A few dressed operators in place of all of T1 and T2: the valence electrons of the singlet [N]F

The singlet FN (SMILES [N]F). It lies along z. Bond lengths in Å: N–F 1.29. We keep 12 electrons in 8 atom-centred combinations of RHF/cc-pVTZ orbitals, and freeze the other 4. They are 1 = s(F), 2 = sp(N→F), 3 = sp(F→N), 4 = s(N), 5 = py(F), 6 = px(F), 7 = px(N), 8 = py(N).

H = Σ h_pq E_pq + ½ Σ (pq|rs)(E_pq E_rs − δ_qr E_ps), where E_pq = a_p†a_q + b_p†b_q, and a and b annihilate up and down electrons. Our bounds are for this finite model, defined by these rounded integrals, with h_pq = h_qp, (pq|rs) = (qp|rs) = (rs|pq) and all others zero. Repulsion integrals under 8 were replaced by their mean field. All energies are in millihartree.
h11 = −7941, h22 = −6411, h33 = −8414, h44 = −5684, h55 = −7579, h66 = −7619, h77 = −5583, h88 = −5669, h12 = −104, h13 = −540, h14 = 46, h23 = −570, h24 = −569, h34 = 63, h58 = −24, h67 = −90
(11|11) = 1001, (11|22) = 399, (11|33) = 820, (11|44) = 294, (11|55) = 861, (11|66) = 872, (11|77) = 324, (11|88) = 328, (22|22) = 876, (22|33) = 579, (22|44) = 662, (22|55) = 456, (22|66) = 454, (22|77) = 688, (22|88) = 707, (33|33) = 1177, (33|44) = 385, (33|55) = 898, (33|66) = 904, (33|77) = 430, (33|88) = 437, (44|44) = 736, (44|55) = 329, (44|66) = 326, (44|77) = 667, (44|88) = 682, (55|55) = 916, (55|66) = 833, (55|77) = 362, (55|88) = 373, (66|66) = 933, (66|77) = 365, (66|88) = 365, (77|77) = 705, (77|88) = 650, (88|88) = 741
(12|12) = 11, (13|13) = 69, (15|15) = 147, (16|16) = 151, (23|23) = 20, (24|24) = 82, (27|27) = 54, (28|28) = 57, (34|34) = 8, (35|35) = 84, (36|36) = 82, (47|47) = 128, (48|48) = 130, (56|56) = 46, (78|78) = 37
(11|12) = 43, (11|13) = −59, (11|14) = 13, (11|23) = −18, (11|24) = 51, (11|34) = −44, (11|58) = −19, (11|67) = −15, (22|12) = −57, (22|13) = 49, (22|14) = −20, (22|23) = 36, (22|24) = 67, (22|34) = 12, (22|67) = 10, (33|13) = 92, (33|14) = −9, (33|23) = 23, (33|24) = 80, (33|34) = −55, (44|12) = −41, (44|13) = 30, (44|14) = −10, (44|23) = −8, (44|24) = −52, (44|34) = 29, (44|58) = −14, (55|12) = 20, (55|13) = 38, (55|24) = 60, (55|34) = −43, (55|58) = −13, (66|12) = 21, (66|13) = 36, (66|24) = 60, (66|34) = −44, (66|58) = −12, (66|67) = −8, (77|12) = −42, (77|13) = 34, (77|14) = −16, (77|23) = 8, (77|24) = 20, (77|34) = 15, (88|12) = −44, (88|13) = 35, (88|14) = −17, (88|23) = 8, (88|24) = 22, (88|34) = 16, (88|58) = −8
(12|13) = −15, (13|14) = −9, (13|23) = 12, (15|18) = −9, (15|25) = 10, (15|28) = 12, (15|35) = 60, (15|48) = 12, (16|17) = −9, (16|26) = 9, (16|27) = 11, (16|36) = 59, (16|47) = 12, (17|47) = −8, (18|48) = −8, (23|24) = 20, (24|34) = −14, (25|28) = 9, (25|48) = 11, (26|27) = 9, (26|47) = 11, (27|36) = 15, (27|47) = 38, (28|35) = 16, (28|48) = 40, (35|48) = 13, (36|47) = 12

Can we bound the energy E of the lowest singlet to within 0.4 with a few well-chosen sums of cubic operators? The variational 2-RDM (two-electron reduced density matrix) lower bound, or bootstrap, is a semidefinite program. Its unknowns are the one- and two-body moments (expectation values), and it minimizes ⟨H⟩ under conditions that the true state meets. The moments that it finds, the minimizer, need not be those of any state. They can be taken real, and averaged over spin rotations and the changes of orbitals' signs that leave H unchanged. We start with the sum rules ⟨N⟩ = 12, ⟨E_pq N⟩ = 12⟨E_pq⟩ and ⟨S²⟩ = 0, and with ⟨O†O⟩ ≥ 0 for every O that removes two electrons (the P condition), adds two (Q) or moves one (G). The three-index conditions T1 and T2 are large, so we impose them only on a few chosen operators, such as eigenvectors of their matrices at the current minimizer. Each can give a separate inequality, or a row of a small matrix, which covers their combinations too. At each step we try several further conditions, and keep the cheapest that meets the target, or else the cheapest that gains at least half as much as the best.

For orbital 1, say, α1 = a1†a1, β1 = b1†b1, α1′ = 1 − α1, n1 = E11, m1 = 2 − n1, q1 = n1 − 1, S1 is its spin, and s1 projects on single occupation. A configuration lists the number of electrons in each orbital. The upper bound comes from a trial state, here the lowest singlet eigenvector, at −48039.902. Its main configurations, with their weights rounded down, are 21122220 35.8%, 20222220 22.1%, 20221221 12.6%, 21121221 8.4%, 22022220 6.0%, 21122202 5.4%. Numbers are computed in floating point unless they are called proved. Proved bounds are rounded outwards. Unproved energies and gains can be off by 1 in their last digit, as we round them so that they add up. Working uses the printed numbers, an expectation value given without working uses the unrounded moments, and a 0 may be a small number rounded.

Step 1. P, Q and G give −48043.839, which leaves a gap of 3.937. We show a few of the moments, rounded, in units of 10⁻⁵. We mostly pick ones that differ a lot from the trial state's, or that a test below depends on.
moment | meaning | trial state | minimizer
S2·S3 | spin correlation of sp(N→F) and sp(F→N) | −38282 | −38539
S5·S7 | spin correlation of py(F) and px(N) | 0 | −2647
S6·S8 | spin correlation of px(F) and py(N) | 0 | −2064
S7·S8 | spin correlation of px(N) and py(N) | 0 | −7488
E76 | an electron from px(F) to px(N) | 7285 | 10226
E27² | a pair from px(N) to sp(N→F) | −2342 | −4961
E34E23 | electrons from s(N) to sp(F→N) and from sp(F→N) to sp(N→F) | −5123 | −4442
Against the trial state, the minimizer changes the terms of H that move no electrons by −4.40. Among the others, it saves most on moving an electron from px(F) to px(N) (−6.96).

Erdahl's T1 condition is ⟨O†O + OO†⟩ ≥ 0 for any sum O of products of three annihilators. The three-body terms cancel. T2 is like T1, but for products of a creator followed by two annihilators.
We count one eigenvector for each spin multiplet, and mark the quartets with a star. T1's lowest eigenvalues are −250, −165, −56, −45, −12, −8.8, −1.0. T2's lowest eigenvalues are −551, −402, −389, −383, −323, −308, −291, −274, −270, −240. The lowest eigenvector of T2 begins 0.31 a2†b8a8 + 0.31 a2†b2a2 − 0.28 a3†a3b2 − 0.25 a3†b3a3 − 0.20 b3†b3b2. These terms carry 37% of its weight, and on their own give ⟨O†O + OO†⟩ = 29407, so the small terms are what makes it negative.

To find the numbered tests, we scan thousands of simple three-index inequalities at the minimizer, and pick a few that it breaks, favouring short ones with a large estimated gain.

(1) This tests the amplitude for moving a pair from s(N) to sp(F→N) with the T2 operators u = b4†a2a3, v = b4†a3a4 and w = b3†a2a4, writing (u,v) for ⟨u†v + vu†⟩.
(u,u) = ⟨α2α3β4′ + α2′α3′β4⟩ = ⟨1 − α2 − α3 − β4′ + α2α3 + α2β4′ + α3β4′⟩ = 100000 − 33931 − 66701 − 902 + 641 + 509 + 576 = 192
(v,v) = ⟨α3α4β4′ + α3′α4′β4⟩ = ⟨α4′ − α3α4′ + α3β4′ − α4′β4′⟩ = 902 − 641 + 576 − 671 = 166
(w,w) = ⟨α2β3′α4 + α2′β3α4′⟩ = ⟨α2 − α2β3 − α2α4′ + β3α4′⟩ = 33931 − 26334 − 612 + 576 = 7561
(u,v) = ⟨a2†a4 − a2†a4α3 − a2†a4β4′⟩ = 1425 − 1375 − (−68) = 118
(u,w) = ⟨−a3†b3†b4a4⟩ = 1108
(v,w) = ⟨−a3†b3†b4a2⟩ = −171
For O = 6u − 4v − w, (O,O) = 36(192) + 16(166) + 7561 − 48(118) − 12(1108) + 8(−171) = −3199, which is impossible. The trial state gives 1967.

T2′ extends T2 by letting each of its two squares add its own single annihilators, on any of the same orbitals, to O. Three sets in braces give the orbitals for each of O's three factors.
A condition's cost is its number of Lagrange multipliers: one for an equation or inequality, and r(r + 1)/2 for each spin block with r rows, which makes 6304 for P, Q and G. Its gain is the rise in the bound when we add it and solve again.
condition | cost | gain
lowest T1 eigenvector | 1 | 0.174
lowest T2 eigenvector | 1 | 0.474
(1) with any coefficients | 6 | 0.030
7 lowest T1 eigenvectors as separate inequalities | 7 | 0.221
8 lowest T2 eigenvectors as separate inequalities | 8 | 0.793
16 lowest T2 eigenvectors as separate inequalities | 16 | 0.805
7 lowest T1 eigenvectors as one matrix | 28 | 0.280
8 lowest T2 eigenvectors as one matrix | 36 | 0.899
T1 on {2,3}{1,3,4}{2,3,4} | 146 | 0.010
T2′ on the commutators [H, a_p] | 300 | 0.000
We keep the lowest T2 eigenvector, and the gap falls to 3.463.

Step 2. The unit is now 10⁻⁴.
moment | meaning | trial state | minimizer
s8 | py(N) singly occupied | 2225 | 3026
S5·S7 | spin correlation of py(F) and px(N) | 0 | −187
S7·S8 | spin correlation of px(N) and py(N) | 0 | −627
E24 | an electron from s(N) to sp(N→F) | 287 | 292
E76 | an electron from px(F) to px(N) | 728 | 921

T1's lowest eigenvalues are −13, −9.0, −0.5. T2's lowest eigenvalues are −33, −27, −27, −24, −24, −22, −20, −19, −18, −18*. The lowest eigenvector of T2 begins 0.27 a4†b8a8 − 0.26 a3†b4a2 − 0.23 a2†b4a2 − 0.23 b2†b4b2 − 0.23 b3†b3b2. These terms carry 30% of its weight, and on their own give ⟨O†O + OO†⟩ = 1626.

Eigenvectors halfway to the trial state are taken at the mean of its moments and the minimizer's.
condition | cost | gain
lowest T1 eigenvector | 1 | 0.078
3 lowest T1 eigenvectors as separate inequalities | 3 | 0.112
3 lowest T1 eigenvectors as one matrix | 6 | 0.118
8 lowest T2 eigenvectors as separate inequalities | 8 | 0.436
8 lowest T2 eigenvectors halfway to the trial state as one matrix | 29 | 0.937
8 lowest T2 eigenvectors as one matrix | 36 | 0.712
8 lowest T2 eigenvectors in one matrix with those kept | 45 | 0.806
T1 on {2,3}{1,3,4}{2,3,4} | 146 | 0.001
We keep the 8 lowest T2 eigenvectors halfway to the trial state as one matrix, and the gap falls to 2.526.

Step 3.
moment | meaning | trial state | minimizer
s8 | py(N) singly occupied | 2225 | 3662
q2m7 | excess electrons in sp(N→F) times holes in px(N) | −644 | −938
S2·S7 | spin correlation of sp(N→F) and px(N) | 5 | 28
S7·S8 | spin correlation of px(N) and py(N) | 0 | −1111
E76 | an electron from px(F) to px(N) | 728 | 1130

T1's lowest eigenvalues are −13, −0.6, −0.1. T2's lowest eigenvalues are −23, −19, −16, −16, −14, −14, −13, −13, −12, −12. The lowest eigenvector of T2 begins 0.40 a2†b2a2 + 0.28 a2†b8a8 − 0.25 a3†a3b2 + 0.21 a7†a7b2 − 0.21 a3†b3a3. These terms carry 39% of its weight, and on their own give ⟨O†O + OO†⟩ = 788.

(2) This tests the amplitude for moving a pair from px(N) to sp(N→F) with the T2 operators u = a7†a2a3, v = b2†a3b7 and w = b3†a2b7.
(u,u) = ⟨α2α3α7′ + α2′α3′α7⟩ = ⟨1 − α2 − α3 − α7′ + α2α3 + α2α7′ + α3α7′⟩ = 4
(v,v) = ⟨β2′α3β7 + β2α3′β7′⟩ = ⟨α3 − β2α3 + β2β7′ − α3β7′⟩ = 3575
(w,w) = ⟨α2β3′β7 + α2′β3β7′⟩ = ⟨α2 − α2β3 − α2β7′ + β3β7′⟩ = 1242
(u,v) = ⟨−a2†b2†b7a7⟩ = 154
(u,w) = ⟨a3†b3†b7a7⟩ = −39
(v,w) = ⟨−a3†b3†b2a2⟩ = −1636
For O = 15u − v − w, (O,O) = 225(4) + 3575 + 1242 − 30(154) − 30(−39) + 2(−1636) = −1005, which is impossible. The trial state gives 1573.

condition | cost | gain
lowest T1 eigenvector | 1 | 0.111
3 lowest T1 eigenvectors as separate inequalities | 3 | 0.111
3 lowest T1 eigenvectors as one matrix | 6 | 0.126
(2) with any coefficients | 6 | 0.020
8 lowest T2 eigenvectors as separate inequalities | 8 | 0.340
16 lowest T2 eigenvectors as separate inequalities | 16 | 0.344
8 lowest T2 eigenvectors as one matrix | 36 | 0.425
8 lowest T2 eigenvectors in one matrix with those kept | 137 | 0.679
We keep the 8 lowest T2 eigenvectors as separate inequalities, and the gap falls to 2.186.

Step 4.
moment | meaning | trial state | minimizer
m7 | holes in px(N) | 2238 | 3506
s8 | py(N) singly occupied | 2225 | 3486
S7·S8 | spin correlation of px(N) and py(N) | 0 | −1097
E76 | an electron from px(F) to px(N) | 728 | 1218
E74² | a pair from s(N) to px(N) | 414 | 345
Against the trial state, the minimizer changes the terms of H that move no electrons by −5.51. Among the others, it saves most on moving an electron from px(F) to px(N) (−11.44).

T1's lowest eigenvalues are −8.2, −0.5. T2's lowest eigenvalues are −15, −14, −13, −11, −9.8, −9.6, −8.9, −8.4, −7.9, −7.7*. The lowest eigenvector of T2 begins 0.39 a2†b2a2 − 0.29 a3†b3a3 − 0.25 a3†a3b2 + 0.23 a2†b8a8 + 0.18 a3†b3a2. These terms carry 38% of its weight, and on their own give ⟨O†O + OO†⟩ = 1370.

condition | cost | gain
lowest T1 eigenvector halfway to the trial state | 1 | 0.082
2 lowest T1 eigenvectors as separate inequalities | 2 | 0.062
2 lowest T1 eigenvectors as one matrix | 3 | 0.078
8 lowest T2 eigenvectors as separate inequalities | 8 | 0.139
8 lowest T2 eigenvectors as one matrix | 36 | 0.153
16 lowest T2 eigenvectors as one matrix | 97 | 0.318
8 lowest T2 eigenvectors in one matrix with those kept | 301 | 0.512
We keep the 16 lowest T2 eigenvectors as one matrix, and the gap falls to 1.868.

Step 5. The unit is now 10⁻⁵.
moment | meaning | trial state | minimizer
m4 | holes in s(N) | 1534 | 1346
m7 | holes in px(N) | 22384 | 31978
S7·S8 | spin correlation of px(N) and py(N) | 0 | −2593
E76 | an electron from px(F) to px(N) | 7285 | 10758
E34E42 | electrons from s(N) to sp(F→N) and from sp(N→F) to s(N) | 281 | 65

T1's lowest eigenvalues are −82, −9.8. T2's lowest eigenvalues are −146, −121, −117, −114*, −109, −107, −100, −98, −95, −86*. The lowest eigenvector of T2 begins 0.40 a2†b8a8 − 0.40 a3†b3a3 + 0.27 a3†b8a5 − 0.25 a3†a8b5 − 0.22 a2†b3a2. These terms carry 50% of its weight, and on their own give ⟨O†O + OO†⟩ = 15468.

(3) This tests the amplitude for moving an electron from s(N) to sp(N→F) with the T2 operators u = b4†a2a4, v = b4†a3a4 and w = b2†a2a4.
(u,u) = ⟨α2α4β4′ + α2′α4′β4⟩ = ⟨α4′ − α2α4′ + α2β4′ − α4′β4′⟩ = 673 − 525 + 395 − 451 = 92
(v,v) = ⟨α3α4β4′ + α3′α4′β4⟩ = ⟨α4′ − α3α4′ + α3β4′ − α4′β4′⟩ = 673 − 587 + 483 − 451 = 118
(w,w) = ⟨α2β2′α4 + α2′β2α4′⟩ = ⟨α2 − α2β2 − α2α4′ + β2α4′⟩ = 33949 − 8126 − 525 + 395 = 25693
(u,v) = ⟨−a3†a2α4′ + a3†a2β4′⟩ = −112 + 192 = 80
(u,w) = ⟨−b2†b4α2 + b2†b4α4′⟩ = −1082 + (−48) = −1130
(v,w) = ⟨−a3†b2†b4a2⟩ = 62
For O = 20u − 13v + w, (O,O) = 400(92) + 169(118) + 25693 − 520(80) + 40(−1130) − 26(62) = −5977, which is impossible. The trial state gives 10071.

condition | cost | gain
lowest T1 eigenvector | 1 | 0.013
2 lowest T1 eigenvectors as separate inequalities | 2 | 0.013
2 lowest T1 eigenvectors as one matrix | 3 | 0.022
(3) with any coefficients | 6 | 0.006
8 lowest T2 eigenvectors as separate inequalities | 8 | 0.032
8 lowest T2 eigenvectors as one matrix | 29 | 0.039
16 lowest T2 eigenvectors as one matrix | 97 | 0.085
8 lowest T2 eigenvectors in one matrix with those kept | 681 | 0.341
We keep the 8 lowest T2 eigenvectors in one matrix with those kept, and the gap falls to 1.527.

Step 6. The unit is now 10⁻⁴.
moment | meaning | trial state | minimizer
s8 | py(N) singly occupied | 2225 | 2630
S6·S8 | spin correlation of px(F) and py(N) | 0 | −63
S7·S8 | spin correlation of px(N) and py(N) | 0 | −288
E34 | an electron from s(N) to sp(F→N) | −69 | −49
E76 | an electron from px(F) to px(N) | 728 | 857

T1's lowest eigenvalue is −2.2. T2's lowest eigenvalues are −6.2, −5.2*, −5.1, −4.8, −4.5, −4.4*, −4.3, −4.2, −4.1, −4.0. The lowest eigenvector of T2 begins 0.43 a8†b7a2 + 0.39 a5†b7a3 − 0.22 a8†a7b2 + 0.21 b8†b7b2 − 0.21 a5†a7b3. These terms carry 47% of its weight, and on their own give ⟨O†O + OO†⟩ = 508.

condition | cost | gain
lowest T1 eigenvector | 1 | 0.012
8 lowest T2 eigenvectors as separate inequalities | 8 | 0.114
16 lowest T2 eigenvectors as separate inequalities | 16 | 0.190
8 lowest T2 eigenvectors as one matrix | 24 | 0.121
8 lowest T2 eigenvectors in one matrix with those kept | 931 | 0.201
We keep the 8 lowest T2 eigenvectors as separate inequalities, and the gap falls to 1.413.

We stop here, at our limit of six steps.

These six additions cost 824, and fall short of the target. Leaving out each addition in turn would lose 0.000, 0.000, 0.000, 0.000, 0.392 and 0.114. For comparison, P, Q and G would leave 3.495 with all of T1 at a cost of 15792, or 0.184 with all of T2′ at a cost of 164856.

For the conditions that we kept, the Lagrange multipliers write H as a constant plus terms with nonnegative expectation values (a sum-of-squares certificate, too long to print). Rounding them and the trial state, checking in exact arithmetic and rounding the result outwards proves −48041.315 ≤ E ≤ −48039.901.
Evaluating the certificate in the trial state shows where the remaining gap is, rounded so as to add up: 0.008 in P, 0.369 in Q, 0.479 in G, 0.472 in step 5's addition and 0.085 in step 6's addition. The other conditions have under 0.001 each.